A band-filling lower bound for the Hubbard model on the triangular bilayer at n = 3/2

Spin-½ electrons move on an infinite two-dimensional lattice with sites A and B in each cell. Each cell's bonds, with the far end's cell offset in brackets, are of two types:
  α: A–A(1,0), B–B(1,0), A–A(0,1), B–B(0,1), A–A(1,1), B–B(1,1), with t = 1
  β (between the layers): A–B, with t = 0.7
Each site has seven bonds.

  H = −Σ_bonds t T_ij + Σ_sites U d_i,

with T_ij = Σ_σ (c†_iσ c_jσ + h.c.), n_i = n_i↑ + n_i↓ and d_i = n_i↑ n_i↓. Here U = 4. There are n = 3/2 electrons per site, or 3 per cell, and e is the ground-state energy per site. How well does Pauli's principle for the Hubbard operators bound e?

Bounds are rounded outwards (lower ones down, upper ones up), and a tiny safety margin can shift even round values. Gaps and percentages come from the printed numbers.

All sites are equivalent, so a ground state averaged over lattice symmetries and spin rotations has ⟨n_iσ⟩ = 3/4. Split c_σ into ξ_σ = c_σ(1 − n_−σ) and η_σ = c_σ n_−σ. Their mean anticommutators are 1/4 and 3/4, with no cross term. On a site Σ_σ η†η = 2d and ξ†η = 0, so for any μ and λ, H − μN is a quadratic form in (ξ, η). Each level ε of the hopping matrix gives it the block [[ε − μ, ε − λ], [ε − λ, ε − μ + 2]]. Since 0 ≤ A†A ≤ {A, A†} for any sum A of these operators, the matching block of occupations lies between 0 and diag(1/4, 3/4). Its least energy f is the sum of the negative eigenvalues of that diagonal matrix times the form's block. They solve E² − τE + D = 0, with τ the product's trace and D its determinant. With both spins,
  e ≥ 1.5μ + 2 avg f(ε),
where avg is the mean over the levels.

At wave vector k the levels solve ε² + (4 cos k₁ + 4 cos k₂ + 4 cos(k₁ + k₂))ε + 5.51 + 4 cos k₁ + 4 cos k₂ + 2 cos 2k₁ + 4 cos(k₁ + k₂) + 4 cos(k₁ − k₂) + 2 cos 2k₂ + 4 cos(2k₁ + k₂) + 4 cos(k₁ + 2k₂) + 2 cos(2k₁ + 2k₂) = 0. Let w sum the products of t over the walks of j steps from A to each site. By j:
    1: 1 on A(−1,−1), A(−1,0), A(0,−1), A(0,1), A(1,0), A(1,1); 0.7 on B. Σw² = 6.49.
    2: 6.49 on A; 2 on 12 sites; 1.4 on 6 sites; 1 on 6 sites. Σw² = 107.8801.
    3: 16.47 on 6 sites; 12.943 on B; 12 on A; 6 on 12 sites; 4.2 on 12 sites; 3 on 12 sites; 2.1 on 6 sites; 1 on 6 sites. Σw² ≈ 2723.2.
The moment M_j = avg ε^j is (−1)^j w at the start, and M_2j = Σw². These and longer walks give M_1 = 0, M_2 = 6.49, M_3 = −12, M_4 = 107.8801, M_5 = −418.8, M_6 ≈ 2723.2, M_7 ≈ −13885 and M_8 ≈ 84331. Numbers marked ≈ are rounded from exact fractions, which the later steps use.

A site's |t| add up to 6.7, so x = ε/6.7 lies in [−1, 1], and any polynomial p(x) ≤ f there gives a bound. It suffices that p ≤ 0, p ≤ τ and p² − τp + D ≥ 0, which exact root isolation confirms. The mean of x^j is M_j/6.7^j, shown rounded where it is long.
  μ = 3.1, λ = 2: τ = ε − 1.6, D = −0.0375ε − 0.110625, p = −3.642x² + 5.008x − 1.815, and 4.65 + 2(−1.815 − 3.642 × 0.144576) gives e ≥ −0.0331.
  μ = 3.7, λ = 2.5: τ = ε − 2.2, D = −0.075ε + 0.0075, p = −3.596x⁴ − 5.104x³ − 1.905x² + 6.633x − 2.201, and 5.55 + 2(−2.201 − 1.905 × 0.144576 − 5.104 × (−0.0398985) − 3.596 × 0.0535355) gives e ≥ 0.6194.
  μ = 3.9, λ = 2.7: τ = ε − 2.4, D = −0.075ε + 0.0225, p = −1.779x⁶ − 5.582x⁵ − 6.524x⁴ − 3.429x³ − 0.747x² + 6.661x − 2.401, and 5.85 + 2(−2.401 − 0.747 × 0.144576 − 3.429 × (−0.0398985) − 6.524 × 0.0535355 − 5.582 × (−0.0310193) − 1.779 × 0.0301047) gives e ≥ 0.6462.
For the last, with each entry rounded from its exact value:
ε | τ | D | roots | f | p
−6.7 | −9.100 | 0.525 | −9.042, −0.058 | −9.100 | −9.101
−5.025 | −7.425 | 0.399 | −7.371, −0.054 | −7.425 | −7.427
−3.35 | −5.750 | 0.274 | −5.702, −0.048 | −5.750 | −5.751
−1.675 | −4.075 | 0.148 | −4.038, −0.037 | −4.075 | −4.080
0 | −2.400 | 0.023 | −2.391, −0.009 | −2.400 | −2.401
1.675 | −0.725 | −0.103 | −0.847, 0.122 | −0.847 | −0.867
3.35 | 0.950 | −0.229 | −0.199, 1.149 | −0.199 | −0.296
5.025 | 2.625 | −0.354 | −0.129, 2.754 | −0.129 | −2.978
6.7 | 4.300 | −0.480 | −0.109, 4.409 | −0.109 | −13.801

Upper bounds come from trial states. Uncorrelated sites, filled at random so as to minimize just the on-site terms, have energy 2. A Hartree–Fock state in a tripled cell (local spins up to 0.08, hardly any net spin) gives e ≤ 0.8854. Separate strips holding 5/7 of the bonds, in matrix-product states of bond dimension 50, give e ≤ 1.0325. A gap is the distance from a lower bound to 0.8854, relative to the energy 2 − 0.8854 = 1.1146 gained over the uncorrelated sites.

Higher degrees use longer walks:
highest degree allowed | μ | λ | lower bound | gap | seconds
2 | 3.1 | 2 | −0.0331 | 82% | 0.2
4 | 3.7 | 2.5 | 0.6194 | 24% | 0.2
6 | 3.9 | 2.7 | 0.6462 | 21% | 0.2
8 | 3.82 | 2.57 | 0.6608 | 20% | 0.3
12 | 3.72 | 2.38 | 0.6983 | 17% | 0.4
16 | 3.75 | 2.38 | 0.7043 | 16% | 0.8
24 | 3.74 | 2.3 | 0.7092 | 16% | 2

Bounding the two parts of H separately gives −1.3797 for the free band (at degree 24) and 2 for the on-site term, or 0.6203 together, a gap of 24%. The table's last row closes 34% of that. With λ = μ, so that no multiple of ξ†η = 0 is added to H − μ Σ c†c, degree 24 gives −0.0393 in place of 0.7092.

Anderson's bound instead spreads one cell of H − μN over equivalent terms of an operator h on the sites A00 A01 B01 A02 A11 A12, numbered from 1, and takes its lowest level over all particle numbers. Sites are named by position, so B10 is site B of cell (1,0). The best weights, at μ = 6.68, round to
  h = −1.36(T_12 + T_24)/2 − 1.27(T_15 + T_46)/2 − 2.69(T_25 + T_26)/2 − 0.68 T_56 − 0.7 T_23 + 1.26(d_1 + d_4)/2 + 3.24 d_2 + 1.05 d_3 + 2.45(d_5 + d_6)/2 − 2.2(n_1 + n_4)/2 − 5.25 n_2 − 1.43 n_3 − 4.48(n_5 + n_6)/2.
With 0, 1, 2, … electrons the lowest levels are about 0.00, −6.63, −11.96, −13.84, −15.51, −17.10, −18.31, −18.95, −19.424, −19.427, −19.420, −19.18, −18.72. The proved minimum gives e ≥ [−19.4274 + 6.68 × 3]/2 = 0.3063. A separate certificate, not shown, has less rounded coefficients, and its own minimum over all particle numbers gives 0.3073.
Below, n varies, and new upper bounds are from mean-field states.
n | separate parts | degree 24 | cluster | upper bound
1 | −2.0631 | −1.3968 | −2.1084 | −1.0449
5/4 | −0.7971 | −0.5289 | −1.1824 | −0.2134
3/2 | 0.6203 | 0.7092 | 0.3073 | 0.8854
7/4 | 2.2072 | 2.2201 | 2.0749 | 2.2797
The cluster never beats the degree-24 bound here.

Result: 0.7092 ≤ e ≤ 0.8854, a gap of 16%. The lower bound comes from band filling at degree 24, by a separate certificate that is not shown.